A two-dimensional donor with Rashba coupling, in an in-plane Zeeman field

In effective atomic units, H = ½p² + (σ_xp_y − σ_yp_x) − 0.25σ_x − 1/r, with Pauli matrices σ. Enclose E, the lowest level with even parity under x → −x combined with σ_x, in the 2D continuum.

Bounds are rounded outwards (lower ones down, upper ones up), and each ε up to which W ≥ 0 is proved is rounded down. Gaps and percentages come from the printed numbers.

Without the attraction, H₀ has the lowest band ½p² − √((p_y − 0.25)² + p_x²). At its minimum the spin lies along the field, and the energy is E₀ = −1²/2 − 0.25 = −0.75. Below, a label (m, spin) stands for its normalized projection on the mirror sector, so that m = 0 with ↑ has the spinor (|↑⟩ + |↓⟩)/√2.

Absorbing the coupling into a matrix gauge field costs at most (1 + 1)/2, so the diamagnetic inequality gives E ≥ −2 − 1 − 0.25 = −3.25. Giving 0.33p² to the attraction puts its lowest level in this sector, n = 1/2, at −2/0.66. Then the band of H₀ − 0.33p² starts at −1²/0.68 − 0.25 = −117/68. Together, E ≥ −4.751. From above, the trial function e^(−λr) with n, m, spin = 1/2, 0, ↑ has ⟨H⟩ = 0.5λ² − 2λ − 0.25, and λ = 2 gives E ≤ −2.25.

To prove E ≥ ε, show that H − ε has no negative eigenvalue. For a share t of the kinetic energy, write H − ε = [t(p² + λ²)/2 − 1/r] + W. The bracket is diagonal in the Sturmians, which are Coulomb functions with the common exponent λ and ⟨1/r⟩ = 1. Its entries are tλn − 1, with n = radial nodes + |m| + ½, so only the first few are negative. If W ≥ 0, then W ≥ WP(PWP)⁻¹PW for any projector P (Aronszajn), and with P on a few Sturmians that leaves a finite matrix. For one function φ, with w = ⟨s, Wφ⟩ on each Sturmian s, the determinant changes sign, so that one negative eigenvalue is lifted, if ⟨φ, Wφ⟩ + Σw²/(tλn − 1) < 0. Sturmians left out of a table have w = 0.

Take t = 0.58, λ = 2.5 and ε = −3.29. Then the band of H₀ − 0.29p² starts at −1²/0.84 − 0.25 = −121/84. That is at least ε + tλ²/2 = −1.4775, so W ≥ 0. For the single Sturmian φ with n, m, spin = 1/2, 0, ↑,
  Wφ = [0.525/r + 0.165 + (σ_xp_y − σ_yp_x) − 0.25σ_x]φ.
The table has each operator's element between s and φ at λ = 1. By scaling, w is their sum with the weights 0.165/2.5 = 0.066, 1 and −0.25/2.5 = −0.1, plus 0.525 for s = φ.
s (n, m, spin) | overlap | σ_xp_y − σ_yp_x | σ_x | w | tλn − 1 | w²/(tλn − 1)
1/2, 0, ↑ | 1/2 | 0 | 1/2 | 0.5080 | −0.275 | −0.9384
3/2, 0, ↑ | −1/2 | 0 | −1/2 | 0.01700 | 1.175 | 2.5e-4
3/2, 1, ↓ | 0 | √2/2 | 0 | 0.7071 | 1.175 | 0.4255
The last column and ⟨φ, Wφ⟩ = 0.5080 add up to −0.0047 < 0. That lifts the bracket's only negative entry, so E ≥ −3.29.

A mixture φ = Σ c·s does better, at t = 0.7, λ = 1.8 and ε = −3.11. Then the band of H₀ − 0.35p² starts at −1²/0.6 − 0.25 = −23/12. That covers ε + tλ²/2 = −1.976. With ⟨X⟩ for ⟨s, Xφ⟩ at λ = 1.8,
  w = ⟨s, Wφ⟩ = 0.54·n·c + 1.49⟨1⟩ + ⟨σ_xp_y − σ_yp_x⟩ − 0.25⟨σ_x⟩.
s (n, m, spin) | c | ⟨1⟩ | ⟨σ_xp_y − σ_yp_x⟩ | ⟨σ_x⟩ | w | tλn − 1 | w²/(tλn − 1)
1/2, 0, ↑ | 20 | 4.7222 | −3.5355 | 4.7222 | 7.7200 | −0.37 | −161.08
3/2, 0, ↑ | 3 | −3.0556 | −1.2247 | −3.0556 | −2.5836 | 0.89 | 7.5000
3/2, 1, ↑ | 0 | 0 | 0 | −3.6855 | 0.92138 | 0.89 | 0.954
3/2, 1, ↓ | −5 | −3.6855 | 14.142 | 0 | 4.6006 | 0.89 | 23.781
5/2, 0, ↑ | 0 | −1.6667 | 3.5355 | −1.6667 | 1.4688 | 2.15 | 1.00
5/2, 1, ↑ | 0 | 0 | 0 | 1.0167 | −0.25418 | 2.15 | 0.0300
5/2, 1, ↓ | −1 | 1.0167 | 3.6742 | 0 | 3.8391 | 2.15 | 6.8552
7/2, 0, ↑ | 0 | 0 | 1.2247 | 0 | 1.2247 | 3.41 | 0.440
7/2, 1, ↑ | 0 | 0 | 0 | 0.78567 | −0.19642 | 3.41 | 0.0113
7/2, 1, ↓ | 0 | 0.78567 | 0 | 0 | 1.1706 | 3.41 | 0.402
Here Σ cw = 119.8 and the last column sums to −120.1. Their total is negative, so E ≥ −3.11.

Now P takes all Sturmians with n ≤ N. The upper bound is Rayleigh–Ritz's in the same shells, with its own λ, and both are checked in interval arithmetic.
N | functions | λ | t | lower | upper | gap/binding | seconds, given λ
1/2 | 1 | 2.5 | 0.58 | −3.29 | −2.25 | 0.44 | 0.009
3/2 | 4 | 2.4 | 0.578 | −3.103 | −3.058 | 0.019 | 0.01
5/2 | 9 | 2.4 | 0.576 | −3.09116 | −3.0876 | 0.0015 | 0.01
9/2 | 25 | 2.4 | 0.57 | −3.0902813 | −3.0902700 | 4.8e-6 | 0.01
13/2 | 49 | 2.4 | 0.57 | −3.090278198 | −3.090278166 | 1.4e-8 | 0.01
The binding energy obeys 2.340278166 ≤ E₀ − E ≤ 2.340278198, and relative gaps use its lower end. The earlier lower bounds fall short of the best upper one by 6.8% (diamagnetic inequality), 71% (shared kinetic energy), 8.5% (one-function projection) and 0.84% (mixture).

Perturbation theory from −2 adds −0.25 at first order, and −1 (|m| = 1) at second order. Its total, −3.250, is below the best lower bound by 6.8% of the binding energy.

At N = 5/2 and λ = 2.4, a small t leaves more Sturmians with tλn < 1, and a large t makes W ≥ 0 fail sooner:
t | 1/(tλ) | W ≥ 0 is proved up to ε = | lower
0.06 | 6.94 | −0.955 | none found
0.1 | 4.17 | −1.094 | none found
0.3 | 1.39 | −1.829 | −3.0981
0.576 | 0.723 | −3.089 | −3.09116
0.78 | 0.534 | −4.770 | −4.77

The best Ritz function's moments (uncertified), with the first trial's in brackets, are ⟨1/r⟩ ≈ 4.19 (4.00), ⟨r⟩ ≈ 0.466 (0.500), ⟨σ_xp_y − σ_yp_x⟩ ≈ −1.56 (0) and ⟨σ_x⟩ ≈ 0.850 (1.00). The weights of abs(m) = 0, 1 and 2 are 0.82107, 0.17871 and 2.2e-4.

Varying the Zeeman field:
Zeeman field | E₀ | binding at least | at most
0 | −0.5 | 2.3828 | 2.3829
0.125 | −0.625 | 2.3602 | 2.3603
0.25 | −0.75 | 2.3402 | 2.3403
0.5 | −1 | 2.3067 | 2.3068
1 | −1.5 | 2.2572 | 2.2573

The sector's lowest level of H + gσ_x is concave in g, and its slope is the mean ⟨σ_x⟩. So the chords between lower bounds at ±g and E ≤ −3.090278166 enclose that mean.
g | lower at g | lower at −g | mean ≥ | ≤
0.07 | −3.031137052 | −3.150120633 | 0.844 | 0.855
0.007 | −3.084331333 | −3.096232069 | 0.8495 | 0.8506
0.0008 | −3.089598201 | −3.090958288 | 0.84995 | 0.85016